Quantum bond vibrations in a C₁₄H₁₄⁺ skeleton with one six-membered ring

In a Su–Schrieffer–Heeger model without Coulomb terms, 13 π electrons in all, each of spin ½, move on 14 carbon atoms, bonded along 1–2–3–4–5–6–7–8–9–10–5, 8–11–12–13–14. The one-electron matrix h has −t on each of the 14 bonds, and each t is the coordinate of its own untruncated oscillator, with the potential (t − 1)²/κ and the quantum ω. In units of an unstrained bond's hopping, κ = 0.4 and ω = 0.05. Enclose the ground energy E, counted from the free oscillators' zero-point energy.

Bounds are rounded outwards (lower ones down, upper ones up), and both terms of a bond's energy are rounded so as to lower it. The tables' gaps come from the printed numbers.

At t = 1, det(x + h) = (x − 1)(x + 1)(x⁶ − x⁵ − 6x⁴ + 4x³ + 9x² − 3x − 2)(x⁶ + x⁵ − 6x⁴ − 4x³ + 9x² + 3x − 2). The occupied Hückel levels are −2.233, −1.833, −1.564, −1.272, −1.000, −0.673, −0.365, the last singly, which before rounding give −17.517. A Lewis structure that doubles 1–2, 3–4, 5–10, 6–7, 8–9, 11–12, at t = 1.4, gives E ≤ −6·2.4 = −14.4.

At any geometry the electrons' energy is at least −tr|X| − μ, with X = h − μ, and tr|X| ≤ tr(A + XA⁻¹X)/2 for every matrix A > 0. That is quadratic in the t's, so H lies above a set of softened harmonic oscillators. For μ = 0 and a diagonal A, each atom adds −A/2. A bond gains −ct², with c the mean of 1/A on its two atoms, and its ground energy is −c/(1 − κc) + (ω/2)(√(1 − κc) − 1).
A = 1.8, as in McClelland's bound, gives E ≥ −14·0.9 − 14(0.7143 + 0.003) = −22.6422. Better, take A = 1.4 on the two atoms with one bond, 1.8 on the ten atoms with two bonds and 2.2 on the two atoms with three bonds:
two bonds of type 1–2: c = 40/63, 1 − κc = 47/63, energy −0.8511 − 0.0035
six bonds of type 2–2: c = 5/9, 1 − κc = 7/9, energy −0.7143 − 0.003
six bonds of type 2–3: c = 50/99, 1 − κc = 79/99, energy −0.633 − 0.0027
So E ≥ −(2·1.4 + 10·1.8 + 2·2.2)/2 − 2·0.8546 − 6·0.7173 − 6·0.6357 = −22.4272.

From above, relaxing the bonds to t = 1 + κp, with p the bond order, moves the levels to −2.76, −2.27, −1.98, −1.58, −1.30, −0.91, −0.49, at an elastic cost of 2.283. From the unrounded levels, that determinant gives E ≤ −19.789, and mixing in states with one phonon and one electron–hole pair gives E ≤ −19.806 (20 ms). The tables give upper minus lower bound relative to the upper bound's gain over Hückel, here 2.289. The choice A = |X|, with μ at the Fermi level, makes the inequality exact at one geometry, but here μ lies on the half-filled level, so |X| is singular. The first two rows are worked above, and the last bound is a separate certificate with a full matrix A.
A | E ≥ | gap
a number | −22.6422 | 124%
by number of bonds | −22.4272 | 115%
optimized (10 ms) | −19.959 | 6.7%

The optimized A leaves frequencies of 0.44, 0.44, 0.54, 0.54, 0.66, 0.68, 0.70, 0.78, 0.78, 0.84, 0.86, 0.86, 0.87, 0.88 times ω. Against the determinant it loses 0.170, 39% of that in the potential's minimum and 61% in zero-point energy, while the phonon admixture gains 0.017. Uncertified:
bonds | relaxed t | mean t in the lower bound
1–2, 13–14 | 1.34 | 1.34
2–3, 4–5, 8–11, 12–13 | 1.20 | 1.20
3–4, 11–12 | 1.29 | 1.29
5–6, 5–10, 7–8, 8–9 | 1.21 | 1.21
6–7, 9–10 | 1.30 | 1.30

one change | range of relaxed t | E ≥, optimized A | E ≤ | gap
ω = 0.03 | as above | −19.915 | −19.799 | 5.1%
ω = 0.3 | as above | −20.362 | −19.874 | 21%
ω = 0.5 | as above | −20.629 | −19.918 | 30%
ω = 1 | as above | −21.224 | −20.002 | 49%
κ = 0.1 | 1.05 to 1.08 | −18.149 | −18.088 | 11%
κ = 0.2 | 1.10 to 1.17 | −18.755 | −18.660 | 8.3%
κ = 0.3 | 1.15 to 1.25 | −19.357 | −19.232 | 7.3%
κ = 1.2 | 1.51 to 2.06 | −24.830 | −24.426 | 5.8%
κ = 1.5 | 1.60 to 2.35 | −26.700 | −26.173 | 6.1%